Two strictly correlated electrons in a Gaussian cloud with a Gaussian core

In continuous three-dimensional space, two electrons have a density ρ that is the sum of a part ∝ exp(−r²), holding 0.25, and a part ∝ exp(−r²/25), holding 1.75. Pairs at distance d repel with w = exp(−d/2)/d. V is the least mean repulsion of any plan, a joint distribution of the two positions with density ρ.

Bounds on the repulsion are rounded outwards (lower ones down, upper ones up). Gaps come from the printed numbers.

The distance is at most r₁ + r₂, with equality on opposite sides of the centre. Its mean is therefore at most ∫rρ ≈ 0.25·1.12838 + 1.75·5.64190 ≈ 10.1554, and as w is falling and convex, V ≥ w(∫rρ) ≥ 0.000613. Convexity also makes it best to match small radii with large ones, since swapping partners brings two distances closer together whenever one pair has both larger radii. With N(r) the mean number within r, the optimal plan has N(r₁) = t and N(r₂) = 2 − t, for t uniform in (0, 1). The two radii meet at r = 5.01.

To bound its energy, cut t into K equal slices. Since w is convex, a pair's mean repulsion in a slice is at least w at its mean distance (Jensen), and at most the chord of w there, drawn across all distances that the positions' ranges allow (w at the least, if they are unbounded). For K = 5, with the chords from unrounded radii:
t | inner radius | outer radius | mean distance | repulsion ≥ | ≤
0 to 0.2 | 0 to 1.35 | 8.62 to ∞ | 0.89744 + 10.034 | 0.000386 | 0.001558
0.2 to 0.4 | 1.35 to 2.56 | 7.35 to 8.62 | 1.922 + 7.935 | 0.000734 | 0.000947
0.4 to 0.6 | 2.56 to 3.54 | 6.46 to 7.35 | 3.08 + 6.89 | 0.000686 | 0.000804
0.6 to 0.8 | 3.54 to 4.31 | 5.70 to 6.46 | 3.936 + 6.072 | 0.000670 | 0.000744
0.8 to 1 | 4.31 to 5.01 | 5.01 to 5.70 | 4.66 + 5.35 | 0.000669 | 0.000731

Averaging over the slices, with the last upper bound standing for V in gap/V:
K | V ≥ | V ≤ | gap/V | time
1 | 0.000613 | 0.016350 | 2459% | <0.01 s
2 | 0.000616 | 0.002923 | 361% | <0.01 s
5 | 0.0006290 | 0.0009568 | 51% | 0.01 s
20 | 0.0006385 | 0.0006613 | 3.6% | 0.04 s
100 | 0.00063968 | 0.00064092 | 0.19% | 0.2 s
500 | 0.000639775 | 0.000639854 | 0.012% | 0.9 s

The dual certificate is the Kantorovich potential u, with u′(r) = w′(r + f), where f is the partner's radius, and u(∞) = 0. Then u(r₁) + u(r₂) − w(d) is greatest on the plan, where it equals 0.004229, so V = ∫ρu − 0.004229. Uncertified values:
r | N(r) | f | w(r + f) | u(r) | u(f)
0.38 | 0.010 | 12.521 | 0.000122 | 0.004218 | 0.000133
0.69 | 0.050 | 10.633 | 0.000307 | 0.004180 | 0.000356
1.1 | 0.141 | 9.18 | 0.000570 | 0.004073 | 0.000727
1.9 | 0.300 | 7.91 | 0.000755 | 0.003735 | 0.001250
2.8 | 0.442 | 7.145 | 0.000696 | 0.003341 | 0.001584
3.5 | 0.589 | 6.50 | 0.000674 | 0.003054 | 0.001849
4.1 | 0.743 | 5.911 | 0.000669 | 0.002813 | 0.002086
4.7 | 0.911 | 5.312 | 0.000669 | 0.002572 | 0.002326
5.2 | 1.056 | 4.812 | 0.000669 | 0.002371 | 0.002527
6.1 | 1.308 | 3.91 | 0.000670 | 0.002010 | 0.002889
7.4 | 1.609 | 2.50 | 0.000715 | 0.001476 | 0.003468
9.1 | 1.851 | 1.13 | 0.000587 | 0.000754 | 0.004062